Electron capture from hydrogen (n = 1) into Ca¹⁹⁺ (n = 13)

An electron in ℝ³ has H = −½Δ − 20/r_A − 1/r_B in atomic units, with A and B fixed R apart. In ξ = (r_A+r_B)/R and η = (r_B−r_A)/R, the level 13qσ of CaH²⁰⁺ has axial angular momentum m = 0, no node in ξ and 12 nodes in η, and 14rσ has one more in η (the names are those of the united atom). How close do their energies E come for 24 ≤ R ≤ 33?

Bounds are rounded outwards (lower ones down, upper ones up). Percentages and the tables' bounds on the gap come from the printed numbers.

A's n = 13 parabolic state with n₁ = 0, n₂ = 12 has E ≈ −200/169 − 1/R − 117/(10R²) − 147.0/R³, and B's n = 1 state with n₂ = 0 has E ≈ −1/2 − 20/R. To order 1/R these uncertified curves meet at 19/(231/338) = 27.8, and with all their terms at 26.9. Their combinations have 12 + 0 = 12 or 13 nodes in η.

With E = −2p²/R², 2r_Ar_B(H−E) is the sum of X = −∂(ξ²−1)∂ + p²(ξ²−1) − 21Rξ on ξ > 1 and Y = −∂(1−η²)∂ + p²(1−η²) − 19Rη on |η| < 1. Both levels use X's lowest eigenvalue α, with Y's 13th or 14th β. Those never coincide, so 13qσ and 14rσ can't cross. As α + β grows with p and vanishes at a level, the level is above a trial energy exactly when α + β > 0 there. On Laguerre and Legendre series, X and Y are diagonal plus a sum of squares. Dropping the squares beyond a cut gives exact floors under α and β, and zeroing the coefficients beyond it gives ceilings.
At R = 26.61 and p = 21.065, 13qσ has α ≤ −531.44 and β ≤ 531.38, so α + β ≤ −0.06, and 14rσ has α ≥ −531.444 and β ≥ 531.457, so α + β ≥ 0.013. In Y, 443.7(1−η²) − 505.6η crests at η = −0.57 with the value 587.7, 56.3 above 13qσ's β ≈ 531.4, so the electron has to tunnel from B to A.

At 26.61, cuts at N Laguerre and L Legendre terms give:
N | L | 13qσ | 14rσ | apart by at least | time
3 | 27 | [−3.01, −1.25] | [−2.37, −1.11] | overlap | 20 ms
3 | 30 | [−1.73, −1.25] | [−1.47, −1.19] | overlap | 20 ms
3 | 33 | [−1.284, −1.253] | [−1.267, −1.242] | overlap | 20 ms
3 | 36 | [−1.267, −1.253] | [−1.258, −1.252] | overlap | 20 ms
4 | 39 | [−1.253846, −1.253773] | [−1.253259, −1.253188] | 0.000514 | 20 ms
5 | 42 | [−1.253780, −1.253778] | [−1.253196, −1.253194] | 0.000582 | 20 ms

From 24 to 33 the two trade places. The last column has each one's probability (uncertified) of being on B's side of the crest in Y's potential.
R | 13qσ | 14rσ | gap ≤ | on B
24 | [−1.337, −1.336] | [−1.271, −1.270] | 0.067 | >0.99, <0.01
26.55 | [−1.2553, −1.2552] | [−1.2538, −1.2537] | 0.0016 | 0.96, 0.04
26.59 | [−1.25421, −1.25420] | [−1.25344, −1.25343] | 0.00078 | 0.82, 0.18
26.61 | [−1.2537789, −1.2537788] | [−1.2531946, −1.2531945] | 0.000585 | 0.52, 0.48
26.63 | [−1.25352, −1.25351] | [−1.25279, −1.25278] | 0.00074 | 0.19, 0.81
26.68 | [−1.2532, −1.2531] | [−1.2515, −1.2514] | 0.0018 | 0.03, 0.97
33 | [−1.24, −1.23] | [−1.11, −1.10] | 0.14 | <0.01, >0.99

A table says nothing between its rows, but the product RE falls as R grows, by the virial theorem. So on a stretch [x, y] the gap is at least (y × 14rσ's floor at y − x × 13qσ's ceiling at x)/y. For instance,
on [30.2, 33], (30.2×1.23 − 33×1.11)/33 ≥ 0.0156;
on [28.7, 30.2], (28.7×1.244 − 30.2×1.164)/30.2 ≥ 0.0182;
on [27.78, 28.7], (27.78×1.247 − 28.7×1.199)/28.7 ≥ 0.00802;
on [26.612, 26.6193], (26.612×1.25374 − 26.6193×1.25303)/26.6193 ≥ 0.000366;
on [26.6046, 26.612], (26.6046×1.25388 − 26.612×1.25317)/26.612 ≥ 0.000361;
on [26.5957, 26.6046], (26.5957×1.25407 − 26.6046×1.25328)/26.6046 ≥ 0.000370;
on [24.2, 25.36], (24.2×1.329 − 25.36×1.261)/25.36 ≥ 0.00720;
on [24, 24.2], (24×1.336 − 24.2×1.269)/24.2 ≥ 0.0559.
24 stretches prove a gap of at least 0.000300, 42 stretches (1.1 s) prove 0.000540, and 77 stretches (2.1 s) prove 0.000575. So the least gap is in [0.000575, 0.000585], which fixes it to 1.7%; its top end is 0.12% of hydrogen's n = 1 binding energy.

The slopes of the two series differ by 19/R² − 23.4/R³ − 441/R⁴ = 0.0247 at R = 26.6. With that, Landau–Zener theory (no bound) gives even odds of capture in one passage at the radial speed π(0.000585)²/(2 ln 2 × 0.0247) = 3.1×10⁻⁵.